The best shape of cluster for the spinless t–V model on the square lattice with diagonal bonds at n = 1/2

Spinless fermions move on an infinite two-dimensional lattice. The bond vectors, in the lattice basis, are of two types:
  α (sides): (1,0), (0,1), with t = 1, V = 0.5
  β (diagonals): (1,1), (1,−1), with t = −0.2, V = 0.1
Each site has eight bonds.

  H = Σ_bonds [−t T_ij + V q_i q_j],

with T_ij = c†_i c_j + h.c. and q_i = n_i − ½. There are n = 1/2 fermions per site, and e is the ground-state energy per site.

Which of these clusters of nine sites gives the highest lower bound on e? Sites are named by position, so 10 is the site at (1,0).
  (a) 02 03 04 13 20 22 23 24 31
  (b) 01 02 03 04 05 06 11 12 20
  (c) 01 02 03 10 11 12 20 30 41
  (d) 03 04 11 13 20 21 22 23 32
  (e) 02 03 11 12 14 20 21 22 32
  (f) 00 01 02 03 04 11 12 13 21
  (g) 00 01 02 03 10 11 12 21 22
  (h) 01 02 03 10 11 12 13 21 22
  (i) 00 01 02 10 11 12 20 21 22

Bounds are rounded outwards (lower ones down, upper ones up), and a tiny safety margin can shift even round values. Gaps come from the printed numbers.

Averaging a ground state over the lattice's symmetries keeps its energy and gives equivalent terms equal means. So if a cluster operator h has the same total coefficient, for each type of term, as one cell of H − μ Σ q_i, then e = ⟨h⟩, which is at least the lowest level λ of h over all sectors of particle number. Each bound has its own best μ, and a cluster's means refer to a mixture of the lowest states of h with the right density. A cell has two α bonds and two β bonds, so with the sites numbered as listed, equal weights are:
cluster | bonds | shape | weight of a bond (α, β) | of a site
(a) | α 12 23 24 47 67 78, β 14 34 46 48 59 69 | four triangles, two dangling sites | 1/3, 1/3 | 1/9
(b) | α 12 17 23 28 34 45 56 78, β 18 27 38 79 | five triangles, four dangling sites | 1/4, 1/2 | 1/9
(c) | α 12 15 23 26 45 47 56 78, β 14 16 25 36 57 89 | seven triangles, two dangling sites | 1/4, 1/3 | 1/9
(d) | α 12 14 36 48 56 67 78 79, β 24 35 37 47 69 89 | six triangles | 1/4, 1/3 | 1/9
(e) | α 12 14 34 37 48 67 78 89, β 13 24 25 36 38 47 79 | eight triangles, one dangling site | 1/4, 2/7 | 1/9
(f) | α 12 23 26 34 37 45 48 67 69 78, β 16 27 36 38 47 58 79 | eleven triangles | 1/5, 2/7 | 1/9
(g) | α 12 15 23 26 34 37 56 67 68 79 89, β 16 25 27 36 47 58 69 78 | 14 triangles | 2/11, 1/4 | 1/9
(h) | α 12 15 23 26 37 45 56 58 67 69 89, β 14 16 25 27 36 48 59 68 79 | 15 triangles | 2/11, 2/9 | 1/9
(i) | α 12 14 23 25 36 45 47 56 58 69 78 89, β 15 24 26 35 48 57 59 68 | 16 triangles | 1/6, 1/4 | 1/9

Upper bounds come from trial states. Uncorrelated sites, filled at random, have energy 0. A Hartree–Fock state with about equal densities on all sites gives e ≤ −0.8609. Separate strips holding 17/20 of the bonds, in matrix-product states of bond dimension 50, give e ≤ −0.8090. A gap is the distance from a lower bound to −0.8609, relative to the energy 0.8609 gained over the uncorrelated sites.

Each bound is at its best μ. N lists the particle numbers in one optimal mixture, with uncertified probabilities.
cluster | equal weights | optimized weights | gap | N | seconds
(a) | −1.3880 | −1.2662 | 47% | 3 (0.14), 4 (0.43), 5 (0.22), 6 (0.21) | 0.8
(b) | −1.3361 | −1.0914 | 27% | 3 (0.231), 4 (0.261), 5 (0.286), 6 (0.221), others (0.001) | 1
(c) | −1.2861 | −1.0821 | 26% | 3 (0.21), 4 (0.29), 5 (0.30), 6 (0.20) | 2
(d) | −1.3986 | −1.2447 | 45% | 4 (0.50), 5 (0.50) | 1
(e) | −1.3406 | −1.0813 | 26% | 2 (0.05), 3 (0.05), 4 (0.40), 5 (0.35), 6 (0.15) | 2
(f) | −1.2034 | −1.0604 | 23% | 4 (0.495), 5 (0.503), others (0.002) | 2
(g) | −1.0991 | −1.0131 | 18% | 3 (0.013), 4 (0.519), 5 (0.423), 6 (0.045) | 1
(h) | −1.1234 | −1.0161 | 18% | 4 (0.50), 5 (0.50) | 1
(i) | −1.0649 | −0.9963 | 16% | 4 (0.50), 5 (0.50) | 0.2

Cluster (i) is best either way. Reweighting helps (e) most, by 0.2593.

The weights of (a), at μ = −0.75, round to
  h = −0.64(T_12 + T_23)/2 − 0.36 T_24 − 0.36 T_47 − 0.32 T_67 − 0.32 T_78 + 0.2(T_14 + T_34)/2 + 0.1 T_46 + 0.1 T_48 + 0.26(q_1 q_2 + q_2 q_3)/2 + 0.24 q_2 q_4 + 0.24 q_4 q_7 + 0.13 q_6 q_7 + 0.13 q_7 q_8 + 0.1(q_1 q_4 + q_3 q_4)/2 + 0.05 q_4 q_6 + 0.05 q_4 q_8 + 0.17 q_2 + 0.41 q_4 + 0.17 q_7.
With 0, 1, 2, … fermions the lowest levels are about −0.08, −0.71, −1.230, −1.267, −1.267, −1.267, −1.267, −1.262, −0.61, 0.67. The proved minimum gives e ≥ −1.2673. A separate certificate, not shown, has less rounded coefficients, and its own minimum over all particle numbers gives −1.2662.

The weights of (g), at μ = −0.657, round to
  h = −0.163 T_12 − 0.14 T_15 − 0.129 T_23 − 0.324 T_26 − 0.052 T_34 − 0.124 T_37 − 0.236 T_56 − 0.318 T_67 − 0.226 T_68 − 0.152 T_79 − 0.136 T_89 + 0.087 T_16 + 0.072 T_25 + 0.067 T_27 + 0.073 T_36 + 0.016 T_47 + 0.003 T_58 + 0.049 T_69 + 0.033 T_78 + 0.017 q_1 q_2 − 0.061 q_1 q_5 + 0.134 q_2 q_3 + 0.238 q_2 q_6 + 0.053 q_3 q_4 + 0.131 q_3 q_7 + 0.159 q_5 q_6 + 0.229 q_6 q_7 + 0.151 q_6 q_8 + 0.01 q_7 q_9 − 0.061 q_8 q_9 + 0.006 q_1 q_6 − 0.016 q_2 q_5 + 0.092 q_2 q_7 + 0.109 q_3 q_6 + 0.008 q_4 q_7 + 0.02 q_5 q_8 − 0.001 q_6 q_9 − 0.018 q_7 q_8 + 0.051 q_1 + 0.125 q_2 + 0.063 q_3 − 0.006 q_4 + 0.057 q_5 + 0.183 q_6 + 0.108 q_7 + 0.042 q_8 + 0.034 q_9.
The levels are about −0.03, −0.73, −0.90, −1.013, −1.014, −1.013, −1.013, −0.81, −0.51, 0.63. The proved minimum gives e ≥ −1.0140. A separate certificate with less rounded coefficients gives −1.0131.

For (i), at μ = −0.68, h is the sum over rows of the coefficient times the average of the operators.
operators | equal share | mean at equal shares (uncertified) | optimized coefficient, rounded
T_ij on α bonds, total −2:
  T_12, T_14, T_23, T_36, T_47, T_69, T_78, T_89 | 2/3 | 0.53 | −0.98
  T_25, T_45, T_56, T_58 | 1/3 | 0.34 | −1.02
T_ij on β bonds, total 0.4:
  T_15, T_35, T_57, T_59 | 1/2 | −0.01 | 0.18
  T_24, T_26, T_48, T_68 | 1/2 | −0.24 | 0.22
q_i q_j on α bonds, total 1:
  q_1 q_2, q_1 q_4, q_2 q_3, q_3 q_6, q_4 q_7, q_6 q_9, q_7 q_8, q_8 q_9 | 2/3 | −0.10 | 0.32
  q_2 q_5, q_4 q_5, q_5 q_6, q_5 q_8 | 1/3 | −0.04 | 0.68
q_i q_j on β bonds, total 0.2:
  q_1 q_5, q_3 q_5, q_5 q_7, q_5 q_9 | 1/2 | 0.01 | 0.17
  q_2 q_4, q_2 q_6, q_4 q_8, q_6 q_8 | 1/2 | 0.01 | 0.03
q_i, total 0.68:
  q_1, q_3, q_7, q_9 | 4/9 | −0.14 | 0.05
  q_2, q_4, q_6, q_8 | 4/9 | 0.15 | 0.38
  q_5 | 1/9 | −0.02 | 0.25
The levels are about −0.04, −0.63, −0.79, −0.95, −0.996, −0.997, −0.977, −0.72, −0.45, 0.64. The proved minimum gives e ≥ −0.9968. A separate certificate with less rounded coefficients gives −0.9963. Equal weights let ⟨q_2⟩ exceed ⟨q_1⟩ by 0.29, and the optimum brings both to about 0.00.

The gap 0.1354 of (i) splits among the terms of H by the difference of their uncertified means:
term | coefficient per site | mean in the bound | in the best trial state | part of the gap
T_ij on α bonds | −2 | 0.449 | 0.402 | 0.094
T_ij on β bonds | 0.4 | −0.084 | −0.043 | 0.016
q_i q_j on α bonds | 1 | −0.067 | −0.040 | 0.027
q_i q_j on β bonds | 0.2 | 0.009 | −0.0005 | −0.002

Two shapes can share H, each adding its own λ. Pairing (i) with (a), (b), (c), (d), (e), (f), (g) or (h) gains nothing at this precision.

Result: −0.9963 ≤ e ≤ −0.8609, a gap of 16%. The lower bound comes from the separate certificate for cluster (i).

With V set to zero, the optimized bounds become (a) −1.1810, (b) −1.0001, (c) −1.0001, (d) −1.1592, (e) −1.0001, (f) −0.9908, (g) −0.9499, (h) −0.9530 and (i) −0.9374, so the lead is unchanged.